Cutting 2,6-naphthoquinodimethane into fragments: lower bounds in the Hubbard model

The molecule is C₁₂H₁₀, with the SMILES C=C1C=CC2=CC(=C)C=CC2=C1. Its 12 carbons, numbered in that order, have one π orbital each, and the 13 bonds are 1–2–…–8, 9–10–11–12, 2–12, 5–11 and 7–9. The Hamiltonian is H = −t Σ hᵢⱼ + U Σ nᵢ↑nᵢ↓, where hᵢⱼ = Σσ (c†ᵢσ cⱼσ + h.c.) hops along a bond. Here t = 1 and U = 12, so energies are in units of t.

We bound E₀, the lowest energy of this finite lattice model with 12 π electrons, using interacting pieces of at most six atoms.

Bounds are rounded outwards (lower ones down, upper ones up, after a tiny safety margin that can shift even round values). Gaps and percentages come from the printed numbers.

From above, the best determinant found, which breaks spin symmetry with |n↑ − n↓| up to 0.99, gives −2.146 and a Lanczos vector of spin 0 over 853,776 determinants gives E₀ ≤ −2.818, with a hopping energy of −5.50. For a lower bound, put xᵢ = nᵢ − 1 and qᵢ = xᵢ²/2. Since Σxᵢ = 0, the on-site terms equal 12Σqᵢ. If H is cut into pieces, E₀ is at least the sum of their lowest eigenvalues, each taken over all electron numbers N and spins S (Anderson's bound).

Start with the hexagons with linking pieces. A linking piece is a bond that those rings miss, with its neighbours if that makes at most six. Each term is shared equally among those of the four pieces that contain it. Like pieces share a row.

piece | how many | N, S | energy ≥
−h₁₂ − (1/2)(h₂₃ + h₂,₁₂) + 12q₁ + 6(q₂ + q₃ + q₁₂) | 2 | 4, 1 | −0.5379
−(1/2)(h₂₃ + h₂,₁₂ + h₅,₁₁) − (h₃₄ + h₄₅ + h₁₁,₁₂) + 6(q₂ + q₃ + q₅ + q₁₁ + q₁₂) + 12q₄ | 2 | 6, 0 | −1.4873

So E₀ ≥ −2×0.5379 − 2×1.4873 = −4.0504. The pieces' ground states disagree: ⟨h₂₃⟩ is 0.29 in {1, 2, 3, 12} but 0.52 in {2, 3, 4, 5, 11, 12} (the symmetry-averaged trial state has 0.34), and ⟨q₆⟩ is 0.006 in {6, 7, 8, 9} but 0.046 in {5, 6, 7, 9, 10, 11} (the trial state has 0.017). Moving a little of a term to the piece where it contributes the higher energy raises the sum.

The next table tunes the shares, then adds a free-electron piece that spans the whole graph (its minimum is −Σ|one-electron levels|), and then lets overlapping pieces trade terms Sᵢ·Sⱼ, xᵢxⱼ and longer hops that cancel in the sum. A piece that lies inside a larger one is dropped.

pieces | how many | atoms in each | equal | tuned | free piece | trades | gap/hopping energy | seconds
bonds | 13 | 2 | −8.597 | −8.408 | −8.392 | −8.392 | 101% | 1.0
stars (an atom and its neighbours) | 10 | 3–4 | −4.618 | −3.372 | −3.372 | −3.337 | 9.4% | 2.8
connected triples | 18 | 3 | −5.219 | −4.162 | −4.162 | −4.111 | 24% | 4.3
hexagons with linking pieces | 4 | 4–6 | −4.051 | −3.442 | −3.442 | −3.368 | 10% | 6.9
connected sets of four | 26 | 4 | −4.838 | −3.283 | −3.283 | −3.136 | 5.8% | 20
bonds with all their neighbours | 11 | 4–6 | −4.248 | −3.070 | −3.070 | −3.005 | 3.4% | 20

For the bonds with all their neighbours, the three steps remove 82%, 0% and 5% of the equal shares' gap. The stars end above the hexagons with linking pieces, although the latter have up to six atoms.

Here is a whole certificate on the bonds with all their neighbours, with the shares from the column “tuned” rounded. Copies are images under the symmetry (1↔8, 2↔7, 3↔9, 4↔10, 5↔11, 6↔12). A piece's slack is its mean in the symmetry-averaged trial state less its bound.

piece | copies | N, S | energy ≥ | slack
−0.53h₁₂ − 0.7h₂₃ − 0.32h₂,₁₂ − 0.42h₃₄ + 6.28q₁ + 6.61q₂ + 10.03q₃ + 0.12q₄ + 0.16q₁₂ | 2 | 5, 1/2 | −0.462 | 0.024
−0.47h₁₂ − 0.26h₂₃ − 0.58h₂,₁₂ − 0.29h₁₁,₁₂ + 5.72q₁ + 5.42q₂ + 0.26q₃ − 0.09q₁₁ + 7.67q₁₂ | 2 | 4, 1 or 6, 1 | −0.375 | 0.025
−0.04(h₂₃ + h₄₅) − 0.1h₃₄ − 0.01q₂ + 1.19q₃ + 1.05q₄ + 0.04q₅ | 2 | 3, 1/2 or 5, 1/2 | −0.047 | 0.007
−0.1h₂,₁₂ − 0.11(h₅,₁₁ + h₁₀,₁₁) − 0.23h₁₁,₁₂ − 0.02q₂ + 0.1q₅ + 0.18q₁₀ + 2.51q₁₁ + 2.79q₁₂ | 2 | 5, 1/2 | −0.128 | 0.018
−0.48(h₃₄ + h₅₆) − 0.85h₄₅ − 0.39h₅,₁₁ + 0.52q₃ + 10.65q₄ + 9.39q₅ + 1.37q₆ − 0.05q₁₁ | 2 | 4, 0 or 6, 0 | −0.532 | 0.058
0.1(q₅ + q₁₁) + 0.01(q₆ + q₁₂) | 1 | 4, several spins | −0.001 | 0.006

So E₀ ≥ −2×0.462 − 2×0.375 − 2×0.047 − 2×0.128 − 2×0.532 − 0.001 = −3.089. The slacks of all copies add up to 0.270, which is this certificate's gap up to rounding, and 43% of that lies in the piece on {3, 4, 5, 6, 11} and its image. The best entry in the table of all the cuts gives −3.005 ≤ E₀ ≤ −2.818.